The saturation field of the spin-½ Heisenberg dimerized J₁–J₂ chain

Each cell n ∈ ℤ has spins aₙ and bₙ of length ½ (ħ = 1), and

H = H₀ − h Sᶻ_total, with H₀ = Σₙ [aₙ·bₙ − bₙ·aₙ₊₁ + 2 (aₙ·aₙ₊₁ + bₙ·bₙ₊₁)].

Bracket h_sat, the least h at which the polarized state is a ground state.

Upper bounds are rounded up, after adding a tiny safety margin.

The polarized state has ⟨H₀⟩ = 1/4 − 1/4 + 2 × 2 × 1/4 = 1 per cell. A magnon (one spin lowered by a step) of momentum k costs an eigenvalue of h + T, where the Hermitian matrix T has

T_aa = −2 + 2 cos k, T_bb = −2 + 2 cos k, T_ab = 0.5 − 0.5 e^(−ik).

With u = cos k, det(h + T) = h² + 4uh − 4h + 4u² − 7.5u + 3.5. This is h² at k = 0 and (h − 5)(h − 3) at k = π. Over all k, the largest root in h occurs at k = π. Below it a magnon lowers the energy, so h_sat ≥ h₁ = 5, where det(h + T) = 4(u + 1)(u + 2.125).

For each spin let ν = ½ − Sᶻ and β = S⁺. Then, summing the quadratic form over sites, H = const + β†(h + T)β + V, with

V = Σₙ [ν(aₙ)ν(bₙ) − ν(bₙ)ν(aₙ₊₁) + 2 [ν(aₙ)ν(aₙ₊₁) + ν(bₙ)ν(bₙ₊₁)]].

At h = 5, with |A|² = A†A, β†(h + T)β = Σₙ [(1/2) |a⁺ₙ + b⁺ₙ|² + (1/2) |b⁺ₙ − a⁺ₙ₊₁|² + |a⁺ₙ + a⁺ₙ₊₁|² + |b⁺ₙ + b⁺ₙ₊₁|²]. Magnons attract through ν(bₙ)ν(aₙ₊₁), so h₁ might not suffice.

From above, H is the sum of the translates of

K = (1/2) (a₁·b₁ + a₂·b₂) − b₁·a₂ + 2 (a₁·a₂ + b₁·b₂) − h[(1/2) (aᶻ₁ + aᶻ₂ + bᶻ₁ + bᶻ₂)],

whose polarized state lies below all its states with 1, 2, 3 and 4 magnons beyond h ≈ 5.00000, 4.179, 1.667 and 0.000, so h_sat ≤ 5.00001.

So 5 ≤ h_sat ≤ 5.00001, which is within 0.00001 of h₁.

With coupling g on aₙ·aₙ₊₁ + bₙ·bₙ₊₁, the cluster a₁…b₃ confirms each h₁ as h_sat to 0.00001:

g | h₁ | reached at
0.5 | 2 | k = π
1 | 3 | k = π
3 | 7 | k = π
4 | 9 | k = π
6 | 13 | k = π